Band minimum with anisotropic spin–orbit coupling, in a rectangular lattice with plane group p2mm

A spin-½ particle in the infinite plane has H = p² + p₁σy − 0.5 p₂σx + V, where p₁ and p₂ are the components of −i∇ along ∇x and across it (on the side of ∇y), and

V = −0.8 C₁ − 0.5 C₂ + 0.6 C₃
C₁ = cos y
C₂ = cos x cos y
C₃ = cos 2x

The coordinates are the phases bᵢ·r of the cell's reciprocal basis, so ∇² = ∂x² + 1.5∂y², with energies in units of ħ²b₁²/2m. Reciprocal vectors G = (h, j) have integer entries, and |G|² = h² + 1.5j². Bound its least energy E₁ over all Bloch vectors.

Bounds are rounded outwards (lower ones down, upper ones up), and squared distances are rounded up. Percentages come from the printed numbers.

Term by term V ≥ −(0.8×1 + 0.5×1 + 0.6×1) = −1.9, and subdividing the cell proves V ≥ v = −1.46. First bound E₀, the least energy of p² + V, whose eigenfunction is positive and so fully symmetric.

function | t = p² | mean square
f₁ = 1 | 0 | 1
f₂ = cos x | 1 | 1/2
f₃ = cos y | 1.5 | 1/2
f₄ = cos x cos y | 2.5 | 1/4
f₅ = cos 2x | 4 | 1/2
f₆ = cos 2x cos y | 5.5 | 1/4
f₇ = cos 2y | 6 | 1/2
f₈ = cos x cos 2y | 7 | 1/4

C₁f₁ = f₃
C₂f₁ = f₄
C₃f₁ = f₅
Vf₁ = −0.8 f₃ − 0.5 f₄ + 0.6 f₅
C₁f₃ = (1/2) f₁ + (1/2) f₇
C₂f₃ = (1/2) f₂ + (1/2) f₈
C₃f₃ = f₆
Vf₃ = −0.4 f₁ − 0.25 f₂ + 0.6 f₆ − 0.4 f₇ − 0.25 f₈

Orthogonal to f₁ and f₃, p² + V ≥ t + v ≥ 1 − 1.46 = −0.46. So E = −0.514 is a lower bound if the Schur complement of p² + V − E on f₁ and f₃ is nonnegative. Each other function lowers that by at most the product of its couplings over t + v − E, which leaves [[a, b], [b, c]], with
a = 0.514 − 0.0625/1.554 − 0.18/3.054 ≥ 0.4148
c = 1.007 − 0.03125/0.054 − 0.09/4.554 − 0.08/5.054 − 0.015625/6.054 ≥ 0.3901
b = −0.4
As a > 0 and ac ≥ b², E₀ ≥ −0.514. From above, f₁ + u f₃ has energy (−0.8 u + 0.75 u²)/(1 + 0.5 u²), and u = 0.47 gives E₀ ≤ −0.189. More functions give −0.2633 ≤ E₀ ≤ −0.2632.

Without V the least energy is min [p² − |p|] = −0.25, so E₁ ≥ −1.710. Multiplying the minimizing spinor plane wave by that eigenfunction gives E₁ ≤ E₀ − 0.25 ≤ −0.513. Completing squares, H = (p₁ + 0.5σy)² + (p₂ − 0.25σx)² − 0.3125 + V. A gauge field, even a matrix one, can't bring the kinetic energy below that of the spinor's modulus, so this diamagnetic inequality gives E₁ ≥ E₀ − 0.3125 ≥ −0.576. Or give a share s of p² to the spin terms and the rest to V, and add the two parts' least energies. These rows include the best of s = 0.1, 0.2, …, 0.9:

s | spin part ≥ | lattice part ≥ | E₁ ≥
0.4 | −0.625 | −0.397 | −1.022
0.6 | −0.417 | −0.517 | −0.934
0.8 | −0.313 | −0.720 | −1.033

V's symmetries, with the spin turned to match, and time reversal leave 1/4 of the zone, a quadrilateral with corners Γ = (0, 0), X = (1/2, 0), Y = (0, 1/2) and S = (1/2, 1/2). Keep 142 spinor waves, and use H ≥ p² − |p| − 1.46 on the rest, with |p| ≥ |G| − max |k|, in a Schur complement at energy 0.7, to get a lower matrix. Cut the domain into cells, and let μ be the lower matrix's least eigenvalue at k, which is at most the lowest band there. For any point c, μ − |k − c|² is concave in k, so its least value at the corners bounds the whole cell. With rounded entries, eight triangles give E₁ ≥ −0.544:

corners | μ there | c | squared distance to c | least difference
Γ, Y, (1/4, 1/4) | −0.371, −0.331, −0.457 | (0.15, 0.22) | 0.096, 0.141, 0.012 | −0.472
Γ, (1/4, 0), (1/4, 1/4) | −0.371, −0.480, −0.457 | (0.25, 0.09) | 0.075, 0.013, 0.039 | −0.496
(1/4, 0), X, (1/4, 1/4) | −0.480, −0.531, −0.457 | (0.43, 0.07) | 0.040, 0.013, 0.081 | −0.544
(1/4, 1/4), Y, S | −0.457, −0.331, −0.457 | (0.38, 0.38) | 0.043, 0.166, 0.036 | −0.500
(1/4, 1/4), (3/8, 1/8), (1/2, 1/4) | −0.457, −0.512, −0.501 | (0.42, 0.17) | 0.039, 0.006, 0.016 | −0.518
(1/4, 1/4), (1/2, 1/4), S | −0.457, −0.501, −0.457 | (0.46, 0.32) | 0.052, 0.009, 0.051 | −0.510
(3/8, 1/8), X, (1/2, 1/8) | −0.512, −0.531, −0.524 | (0.49, 0.04) | 0.025, 0.003, 0.011 | −0.537
(3/8, 1/8), (1/2, 1/8), (1/2, 1/4) | −0.512, −0.524, −0.501 | (0.49, 0.13) | 0.014, 0.001, 0.022 | −0.526

Ritz's value at about (0.500, 0.012), found by the bisection below, gives E₁ ≤ −0.531037. The slack is the distance to the best upper bound, as a share of E₀ − E₁ ≈ 0.268. Now bisect the worst cell repeatedly, each half keeping its parent's bound if that is better. Here the corner values and distances aren't rounded.

method | E₁ ≥ | slack | time
diamagnetic | −0.576 | 17% | –
sharing, s = 0.6 | −0.934 | 150% | –
two triangles | −0.600 | 26% | 36 ms
eight triangles | −0.542 | 4.1% | 0.2 s
30 triangles | −0.531049 | 0.0045% | 0.9 s

So −0.531049 ≤ E₁ ≤ −0.531037. At Γ the band is at least −0.371, so the minimum isn't there. The spin terms gain between 1.07 and 1.08 times what they do without V. At other couplings:

spin–orbit terms times | E₀ − E₁ | without V | a near-best k
0.5 | [0.068, 0.069] | 0.063 | (0.25, 0)
1 | [0.267, 0.268] | 0.250 | (0.50, 0.01)
1.5 | [0.591, 0.592] | 0.563 | (0.26, 0)